A sum of squares for free fermions on an infinite decorated chain of four sites per cell

The c are fermion operators, and n = c†c. The number of particles is free. H is the sum of h over all shifts of the site numbers by multiples of 4. Enclose the ground-state energy per cell, e₀, for
  h = −n₂ − n₃ − n₄ − (2c†₁c₃ + c†₁c₅ + 2c†₂c₃ + 3c†₂c₄ + 2c†₂c₅ + c†₃c₄ + h.c.)

Bounds are rounded outwards (lower ones down, upper ones up). Percentages come from the rounded numbers as printed.

The aim is to write the energy as a constant plus squares A†A, whose means cannot be negative. H is unchanged by complex conjugation and shifts. Average the ground state over the group that these generate, and write ≃ between operators that then have equal means. Then h ≃ −n₂ − n₃ − n₄ − 4c†₁c₃ − 2c†₁c₅ − 4c†₂c₃ − 6c†₂c₄ − 4c†₂c₅ − 2c†₃c₄. Take
  A₁ = 3c₁ + 3c₂ − c₃ − 8c₅ + 7c₇ − 4c₈
    A₁†A₁ = 9n₁ + 9n₂ + n₃ + 64n₅ + 49n₇ + 16n₈ + (9c†₁c₂ − 3c†₁c₃ − 24c†₁c₅ + 21c†₁c₇ − 12c†₁c₈ − 3c†₂c₃ − 24c†₂c₅ + 21c†₂c₇ − 12c†₂c₈ + 8c†₃c₅ − 7c†₃c₇ + 4c†₃c₈ − 56c†₅c₇ + 32c†₅c₈ − 28c†₇c₈ + h.c.) ≃ 73n₁ + 9n₂ + 50n₃ + 16n₄ + 18c†₁c₂ − 118c†₁c₃ + 64c†₁c₄ − 48c†₁c₅ + 42c†₁c₇ − 24c†₁c₈ − 6c†₂c₃ − 48c†₂c₅ + 42c†₂c₇ − 24c†₂c₈ − 56c†₃c₄ + 16c†₃c₅ − 14c†₃c₇ + 8c†₃c₈
  A₂ = 4c₁ + 10c₂ − 4c₃ − 9c₄ − 6c₅
    A₂†A₂ = 16n₁ + 100n₂ + 16n₃ + 81n₄ + 36n₅ + (40c†₁c₂ − 16c†₁c₃ − 36c†₁c₄ − 24c†₁c₅ − 40c†₂c₃ − 90c†₂c₄ − 60c†₂c₅ + 36c†₃c₄ + 24c†₃c₅ + 54c†₄c₅ + h.c.) ≃ 52n₁ + 100n₂ + 16n₃ + 81n₄ + 80c†₁c₂ − 32c†₁c₃ − 72c†₁c₄ − 48c†₁c₅ − 80c†₂c₃ − 180c†₂c₄ − 120c†₂c₅ + 72c†₃c₄ + 48c†₃c₅ + 108c†₄c₅
  A₃ = 2c†₁ + 10c†₂ + 7c†₃ + 9c†₄ + 3c†₅
    A₃†A₃ = 243 − 4n₁ − 100n₂ − 49n₃ − 81n₄ − 9n₅ − (20c†₁c₂ + 14c†₁c₃ + 18c†₁c₄ + 6c†₁c₅ + 70c†₂c₃ + 90c†₂c₄ + 30c†₂c₅ + 63c†₃c₄ + 21c†₃c₅ + 27c†₄c₅ + h.c.) ≃ 243 − 13n₁ − 100n₂ − 49n₃ − 81n₄ − 40c†₁c₂ − 28c†₁c₃ − 36c†₁c₄ − 12c†₁c₅ − 140c†₂c₃ − 180c†₂c₄ − 60c†₂c₅ − 126c†₃c₄ − 42c†₃c₅ − 54c†₄c₅
  A₄ = 3c†₁ + 3c†₂ − c†₃ + 10c†₅ + 7c†₇ − 4c†₈
    A₄†A₄ = 184 − 9n₁ − 9n₂ − n₃ − 100n₅ − 49n₇ − 16n₈ − (9c†₁c₂ − 3c†₁c₃ + 30c†₁c₅ + 21c†₁c₇ − 12c†₁c₈ − 3c†₂c₃ + 30c†₂c₅ + 21c†₂c₇ − 12c†₂c₈ − 10c†₃c₅ − 7c†₃c₇ + 4c†₃c₈ + 70c†₅c₇ − 40c†₅c₈ − 28c†₇c₈ + h.c.) ≃ 184 − 109n₁ − 9n₂ − 50n₃ − 16n₄ − 18c†₁c₂ − 134c†₁c₃ + 80c†₁c₄ − 60c†₁c₅ − 42c†₁c₇ + 24c†₁c₈ + 6c†₂c₃ − 60c†₂c₅ − 42c†₂c₇ + 24c†₂c₈ + 56c†₃c₄ + 20c†₃c₅ + 14c†₃c₇ − 8c†₃c₈
Let W = A₁†A₁ + A₂†A₂ + 2A₃†A₃ + A₄†A₄, and compare it with the energy term by term:
operator | coefficient in W | in 90h
c†₁c₃ | −118 − 32 + 2·(−28) − 134 = −340 | −360
c†₁c₅ | −48 − 48 + 2·(−12) − 60 = −180 | −180
c†₂c₃ | −6 − 80 + 2·(−140) + 6 = −360 | −360
c†₂c₄ | −180 + 2·(−180) = −540 | −540
c†₂c₅ | −48 − 120 + 2·(−60) − 60 = −348 | −360
c†₃c₄ | −56 + 72 + 2·(−126) + 56 = −180 | −180
n₂ | 9 + 100 + 2·(−100) − 9 = −100 | −90
n₃ | 50 + 16 + 2·(−49) − 50 = −82 | −90
n₄ | 16 + 81 + 2·(−81) − 16 = −81 | −90
n₁ | 73 + 52 + 2·(−13) − 109 = −10 | 0
c†₁c₂ | 18 + 80 + 2·(−40) − 18 = 0 | 0
c†₁c₇ | 42 − 42 = 0 | 0
c†₁c₈ | −24 + 24 = 0 | 0
c†₂c₇ | 42 − 42 = 0 | 0
c†₂c₈ | −24 + 24 = 0 | 0
c†₃c₅ | 16 + 48 + 2·(−42) + 20 = 0 | 0
c†₃c₇ | −14 + 14 = 0 | 0
c†₃c₈ | 8 − 8 = 0 | 0
c†₁c₄ | 64 − 72 + 2·(−36) + 80 = 0 | 0
c†₄c₅ | 108 + 2·(−54) = 0 | 0
1 | 2·243 + 184 = 670 | 0
So 90h ≃ W − 670 + 10n₁ + 10n₂ − 8n₃ − 9n₄ − 20c†₁c₃ − 12c†₂c₅. As ⟨W⟩ ≥ 0 and products of n's have means in [0, 1] and the other terms in [−½, ½], e₀ ≥ (−670 − 8 − 9 − 10 − 6)/90 = −703/90 ≥ −7.8112.

For an upper bound, take the state (unnormalized; a ket lists its sites' occupations, and its own creation operators stand in the order of those sites), repeated every four sites:
  2|1100⟩ − 5|1010⟩ − 6|1001⟩ − 5|0110⟩ − 6|0101⟩ − 2|0011⟩ on sites 2, 4, 5 and 7, with ⟨c†₅c₇⟩ = 6/13, ⟨c†₂c₄⟩ = 61/130, ⟨c†₂c₅⟩ = 11/65, ⟨n₂⟩ = ⟨n₄⟩ = 1/2, ⟨n₇⟩ = 38/65
The blocks are created one after another. Between two of them, hopping has mean 0, and densities are independent. This gives −4·(6/13) − 6·(61/130) − 4·(11/65) = −347/65 from the hopping and −2·(1/2) − 38/65 = −103/65 from the site terms. So ⟨h⟩ = −90/13 ≤ −6.9230.

Hence −7.8112 ≤ e₀ ≤ −6.9230, a gap of 17% of the energy that the trial state gains by hopping (5.338). A ring of 12 sites gives −7.411 (uncertified).